Anticommutation bounds for the Γ model on a 14-site fragment of the honeycomb lattice

With Pauli matrices X, Y, Z on 14 sites, H is the sum of
−YᵢZⱼ − ZᵢYⱼ on i–j = 3–4, 5–7, 8–10, 9–11, 12–14
−XᵢZⱼ − ZᵢXⱼ on i–j = 2–4, 3–5, 6–8, 7–9, 11–12
−XᵢYⱼ − YᵢXⱼ on i–j = 1–3, 4–6, 7–8, 10–12, 11–13
Bound its lowest eigenvalue E₀.

Bounds, including those on the stars' eigenvalues, are rounded outwards (lower ones down, upper ones up). Percentages come from the printed bounds.

The 30 terms alone give E₀ ≥ −30×1 = −30. If strings P anticommute in pairs, (Σ cP)² = Σ c². Split H into such groups, and add up their minima:
  −Y₃Z₄ − Z₂X₄ − Y₄X₆ ≥ −√3
  −Z₃Y₄ − X₂Z₄ − X₄Y₆ ≥ −√3
  −Y₅Z₇ − X₇Z₉ ≥ −√2
  −Z₅Y₇ − Z₇X₉ ≥ −√2
  −Y₈Z₁₀ − X₆Z₈ − Y₇X₈ ≥ −√3
  −Z₈Y₁₀ − Z₆X₈ − X₇Y₈ ≥ −√3
  −Y₉Z₁₁ − Y₁₁X₁₃ ≥ −√2
  −Z₉Y₁₁ − Z₁₁X₁₂ − X₁₁Y₁₃ ≥ −√3
  −Y₁₂Z₁₄ − X₁₁Z₁₂ − Y₁₀X₁₂ ≥ −√3
  −Z₁₂Y₁₄ − X₁₀Y₁₂ ≥ −√2
  −X₃Z₅ − X₁Y₃ ≥ −√2
  −Z₃X₅ − Y₁X₃ ≥ −√2
So E₀ ≥ −6×√3 − 6×√2 ≥ −18.878.

Halving some terms between two groups does better:
  −0.5Y₃Z₄ − Z₂X₄ − Y₄X₆ ≥ −1.5
  −0.5Y₃Z₄ − Z₃X₅ − Y₁X₃ ≥ −1.5
  −0.5Z₃Y₄ − X₂Z₄ − X₄Y₆ ≥ −1.5
  −0.5Z₃Y₄ − X₃Z₅ − X₁Y₃ ≥ −1.5
  −Y₅Z₇ − X₇Z₉ − 0.5Y₇X₈ ≥ −1.5
  −Z₅Y₇ − Z₇X₉ − 0.5X₇Y₈ ≥ −1.5
  −Y₈Z₁₀ − X₆Z₈ − 0.5Y₇X₈ ≥ −1.5
  −Z₈Y₁₀ − Z₆X₈ − 0.5X₇Y₈ ≥ −1.5
  −Y₉Z₁₁ − 0.5X₁₁Z₁₂ − Y₁₁X₁₃ ≥ −1.5
  −Z₉Y₁₁ − 0.5Z₁₁X₁₂ − X₁₁Y₁₃ ≥ −1.5
  −Y₁₂Z₁₄ − 0.5X₁₁Z₁₂ − Y₁₀X₁₂ ≥ −1.5
  −Z₁₂Y₁₄ − 0.5Z₁₁X₁₂ − X₁₀Y₁₂ ≥ −1.5
So E₀ ≥ −12×1.5 ≥ −18.000.

Or split H into stars, each with half of each of one site's bonds. Their lowest eigenvalues are at least −1 for {1,2,13,14}, −1.708 for {3,4,7,8,11,12} and −1.367 for {5,6,9,10}, so E₀ ≥ −19.716.

From above, take a stabilizer state with X₂Z₄ = Z₂X₄ = X₆Z₈ = Z₆X₈ = X₇Z₉ = Z₇X₉ = X₁Y₃ = Y₁X₃ = X₁₀Y₁₂ = Y₁₀X₁₂ = X₁₁Y₁₃ = Y₁₁X₁₃ = +1. The other 18 terms average 0, as each anticommutes with one of these (Y₃Z₄ with Z₂X₄, Z₃Y₄ with X₂Z₄, Y₅Z₇ with X₇Z₉, Z₅Y₇ with X₇Z₉, Y₈Z₁₀ with X₆Z₈, Z₈Y₁₀ with Z₆X₈, Y₉Z₁₁ with X₇Z₉, Z₉Y₁₁ with Z₇X₉, …). So E₀ ≤ −12×1 = −12.

A Lanczos vector on 16,384 states certifies E₀ ≤ −16.46088. Relative to that upper bound, the groups are 9.4% off, the stars 20% and the stabilizer state 27%. A moment bound minimizes ⟨H⟩ requiring only ⟨O†O⟩ ≥ 0, for O in the span of 1 and:
  the 42 single Paulis (819 moments after symmetry, 0.2 s): no gain over −30
  the 30 terms, knowing only which anticommute (Lovász): E₀ ≥ −18.001, 9.4% off
  the terms, with their true products (399 moments): E₀ ≥ −18.001, 9.4% off

Uncertified means of each type of term:
term | Lovász | last relaxation | a ground state
YZ | 0.600 | 0.600 | 0.525
ZY | 0.600 | 0.600 | 0.558
XZ | 0.600 | 0.600 | 0.570
ZX | 0.600 | 0.600 | 0.513
XY | 0.600 | 0.600 | 0.555
YX | 0.600 | 0.600 | 0.571